Bose–Hubbard model on the kagome bilayer at fixed chemical potential: moment bootstrap

Each site of the infinite kagome bilayer (one layer directly above the other) holds any number of bosons, n = b†b. A site has 4 in-plane bonds and 1 interlayer bond.
H = −Σ_in-plane (b_i†b_j + h.c.) − ½ Σ_interlayer (b_i†b_j + h.c.) + (5/2) Σ n_i(n_i − 1) − (7/2) Σ n_i.
Bound e, the lowest energy per site over all particle numbers.

Bounds and proved ranges are rounded outwards (lower ends down, upper ends up). Gaps come from the rounded bounds.

For a first lower bound, dropping (b_i − b_j)†(b_i − b_j) ≥ 0 from every bond leaves (5/2)n(n − 1) − 8n on each site. For n = 0, 1, 2, … this convex function starts 0, −8, −11, −9, −2, so e ≥ −11.

Trial states give the upper bounds −8.026 from a mean-field product with ⟨n⟩ = 1.89 and |⟨b⟩| = 1.30; −8.075 from a product of clusters of 3 sites.

The bootstrap works with the moments of a large periodic lattice's ground state, which stays a ground state when averaged over the space group, complex conjugation and the global phase. Let 1 be a neighbour of site 0 across an in-plane bond and 2 be a neighbour across an interlayer bond, and average over the choices. Then
e = −(7/2)⟨n⟩ + (5/2)⟨b†²b²⟩ − 4⟨b₀†b₁⟩ − ½⟨b₀†b₂⟩.
Minimizing this under constraints that the ground state obeys gives a lower bound. For any operators O, the matrix ⟨O†O′⟩ is positive (positivity), and ⟨[H, O]⟩ = 0 (stationarity). As no O can lower the energy, the matrix G(O, O′) = ½⟨O†[H, O′] + O′†[H, O]⟩ is positive too (stability). For example,
G(b, b) = (7/2)⟨n⟩ − 5⟨b†²b²⟩ + 4⟨b₀†b₁⟩ + ½⟨b₀†b₂⟩
G(b†, b†) = −7/2 + (13/2)⟨n⟩ + 5⟨b†²b²⟩ − 4⟨b₀†b₁⟩ − ½⟨b₀†b₂⟩
G(n, n) = 4⟨b₀†b₁⟩ + ½⟨b₀†b₂⟩
G(b², b²) = 2⟨b†²b²⟩ − 10⟨b†³b³⟩ + 8⟨b₀†²b₀b₁⟩ + ⟨b₀†²b₀b₂⟩
G(b†b², b†b²) = −(3/2)⟨b†²b²⟩ − (23/2)⟨b†³b³⟩ − 5⟨b†⁴b⁴⟩ + 8⟨b₀†²b₀b₁⟩ + ⟨b₀†²b₀b₂⟩ + 4⟨b₀†³b₀²b₁⟩ + ½⟨b₀†³b₀²b₂⟩
G(b†², b†²) = −4 + 52⟨n⟩ + 58⟨b†²b²⟩ + 10⟨b†³b³⟩ − 16⟨b₀†b₁⟩ − 2⟨b₀†b₂⟩ − 8⟨b₀†²b₀b₁⟩ − ⟨b₀†²b₀b₂⟩
G(b, b†b²) = −(3/2)⟨b†²b²⟩ − 5⟨b†³b³⟩ + 4⟨b₀†²b₀b₁⟩ + ½⟨b₀†²b₀b₂⟩

The first rung is positivity for the operators 1, b₀², b₀³, and b, b† and n on site 0 and its 5 neighbours. Later rungs add stationarity and stability, which grow with the moments in use, and these groups of operators with their adjoints (not counting any that the first rung has):
hops (10 operators): b_i†b_j, n_j on bonds at site 0
far (24 operators): b within two steps
cubics (52 operators): b_i, n_i b_i, n_i b_j, b_i†b_j² on the hops' bonds
pairs (21 operators): b_i², b_i b_j there
quartics (31 operators): b_i†²b_i², b_i†²b_i b_j, n_i n_j there
integers: ⟨O†(n₀ − m)(n₀ − m − 1)O′⟩ is positive, for m = 0…3 and O of degree 2 or less
Each dual certificate is checked in interval arithmetic. Its residual is controlled by a priori bounds ⟨b†ᵏbᵏ⟩ ≤ 2.6, 4.2, 5.7, 8.0, … for k = 1, 2, …, which follow from G(bᵏ, bᵏ) ≥ 0.

Each row keeps the earlier constraints. Where there was a choice, the first column shows the gap that each candidate would leave, and the best was taken. Gaps to −8.075 are relative to the size of the best trial state's hopping energy, which is 7.65.
gap if added | added | moments | largest matrix | e ≥ | gap | seconds (other candidates excluded)
– | first rung | 13 | 7 | −11.026 | 39% | 0.03
– | stationarity and stability | 23 | 7 | −11.026 | 39% | 0.03
hops 7.4%, far 39%, cubics 10%, pairs 39%, quartics 28%, integers 38% | hops | 122 | 17 | −8.640 | 7.4% | 0.09
far 7.4%, cubics 5.0%, pairs 5.6%, quartics 4.4%, integers 7.4% | quartics | 300 | 48 | −8.415 | 4.4% | 0.3
far 4.4%, cubics 4.0%, pairs 4.4%, integers 4.3% | cubics | 804 | 48 | −8.382 | 4.0% | 2
far 2.8%, pairs 4.0%, integers 4.0% | far | 1121 | 48 | −8.291 | 2.8% | 4
pairs 2.8%, integers 2.8% | pairs | 1121 | 48 | −8.290 | 2.8% | 5
– | integers | 1121 | 48 | −8.290 | 2.8% | 5
The last rung has 106 stationarity equations. Its gap is 5.7% without stability, 5.0%* without quartics, 4.3% without cubics, 4.0% without hops, 4.0% without far, 2.9% without stationarity and still 2.8% without pairs or without integers. An asterisk means that the solver stalled short of the optimum, and the entry is the best that was certified with those constraints or some of them.

Some optimal moments of the first and last rungs follow. They are uncertified, and quantities at an optimum use their unrounded values. Extremizing a moment on the last rung, with the energy held below the best trial state's, proves a range for it. A dash marks a first-rung moment that isn't in e, or a range that wasn't calculated.
moment | first rung | last rung | proved range
⟨n⟩ | 2.10 | 1.90 | 1.80 to 1.98
⟨b†²b²⟩ | 2.31 | 2.46 | 2.18 to 2.68
⟨b₀†b₁⟩ | 2.10 | 1.73 | 1.59 to 1.80
⟨b₀†b₂⟩ | 2.100 | 1.699 | –
⟨n₀n₁⟩ | – | 3.498 | –
⟨b†³b³⟩ | – | 2.009 | –
At the last optimum, G(b, b†b²)² ≤ G(b, b) G(b†b², b†b²) reads 1.56² ≤ 2.15 × 4.71. The density is strictly between 1 and 2, which excludes a Mott insulator of integer filling. In all, −8.290 ≤ e ≤ −8.075. Fitted to the last rung's moments, the operator A ≈ b₀ + 0.48n₀b₀ − 0.37 Σ_in-plane b_j − 0.17 Σ_interlayer b_j + 0.031n₀ Σ_in-plane b_j + 0.019n₀ Σ_interlayer b_j − 0.056 Σ_in-plane n_j b_j − 0.0086 Σ_interlayer n_j b_j has ⟨A†A⟩ = 0.00074 before rounding, against 1.9 for its first term alone, so its square is a nearly tight constraint.

With stationarity, stability, hops, quartics and cubics added, at other chemical potentials:
coefficient of Σ n | e ≥ | trial state's e | ⟨n⟩
−1 | −4.27 | −4.00 | 1.20 to 1.49
−9/4 | −6.16 | −5.87 | 1.47 to 1.75
−19/4 | −10.94 | −10.60 | 2.00 to 2.27
−6 | −13.81 | −13.45 | 2.26 to 2.53